Seven spin-½ electrons on Haldane's sphere at 2l = 18 with V₀, V₁ and V₂ repulsion, total spin 1/2

N = 7 spin-½ electrons share the 19 orbitals of one Landau level on a sphere, a finite shell with l = 9. That is the value 2l = 3 N − 3 of Laughlin's ν = 1/3 state. With n_m the number of pairs of angular momentum 2l − m (spin triplets for odd m, singlets otherwise), and Haldane's pseudopotentials V_m as coefficients,
H = n₀ + 0.4 n₁ + 0.1 n₂.
Bound the lowest energy E with total spin S = 1/2.

After allowing for any numerical error, bounds are rounded outwards (lower ones down, upper ones up). Gaps come from the printed numbers.

The 19 numbers n_m ≥ 0 sum to 21, of which S(S + 1)/2 + 3N(N − 2)/8 = 27/2 are triplets. Spread evenly over the pair states they give 2.696, the mean energy of all 1,767,456 states with S = S_z = 1/2. The best S = 1/2 vector in 109,138 occupation states (26 s) gives E ≤ 0.076. Gaps to the upper bound are given as shares of the 2.620 gained below that mean.

Minimizing ⟨H⟩ over mean n_m, under conditions that every state obeys, bounds E from below. The rank-k density multipole has the square G_k = 7 + 2 Σ R_k(m) n_m ≥ 0, where the 6j symbol in R_k(m) = 19(−1)^m{9 9 18−m; 9 9 k} makes it a polynomial in x = (18 − m)(19 − m)/180 − 1: R₁ = x, R₂ = (180 x² + x − 60)/119. The spin density gives G′_k = 21 + 2 (Σ_triplet − 3 Σ_singlet) R_k n_m ≥ 0.
The G_k with k ≤ 6 leave the bound at the trivial 0. So does the full linear program (60 ms), which leaves a gap of 2.9%.

For cubic O, O†O + OO† has no three-body part, so it constrains the n_m too. Its positivity for O = a†a†a† (T1: 49 blocks up to 6×6, 0.1 s) leaves the bound as it is. Adding O = a†a†a (T2: 55 blocks up to 19×19, 0.2 s) leaves the bound as it is. In all, 0.000 ≤ E ≤ 0.076. The lower bound doesn't even rule out a zero-energy state.

The mean n_m for m ≤ 9 at each optimum, and the structure factor from all the unrounded n_m (uncertified):
m | x | spread evenly | linear program | best trial
0 | 0.90 | 1.46 | 0 | 2×10⁻⁵
1 | 0.70 | 2.76 | 0 | 0.01
2 | 0.51 | 1.30 | 0 | 0.73
3 | 0.33 | 2.45 | 7.62 | 5.60
4 | 0.17 | 1.14 | 0 | 1.40
5 | 0.01 | 2.13 | 4.45 | 2.73
6 | −0.13 | 0.99 | 0 | 1.08
7 | −0.27 | 1.82 | 0 | 1.59
8 | −0.39 | 0.83 | 2.13 | 1.03
9 | −0.50 | 1.50 | 0 | 1.33
G_k/7 for k = 1, …, 12, linear program: 0, 0.31, 0, 1.47, 1.40, 1.86, 0.38, 0.76, 0.75, 0, 0.73, 0.
Best trial: 0.02, 0.10, 0.45, 1.17, 1.56, 1.30, 0.95, 0.72, 0.64, 0.65, 0.71, 0.79.

The same conditions, spin by spin, give only E ≥ 0, and the upper bounds are 0.076 at S = 1/2, 0.055 at S = 3/2, 0.031 at S = 5/2 and 0.001 at S = 7/2.
No spin is excluded for the ground state. A Zeeman term −B S_z forces S = 7/2 when B > 0.001.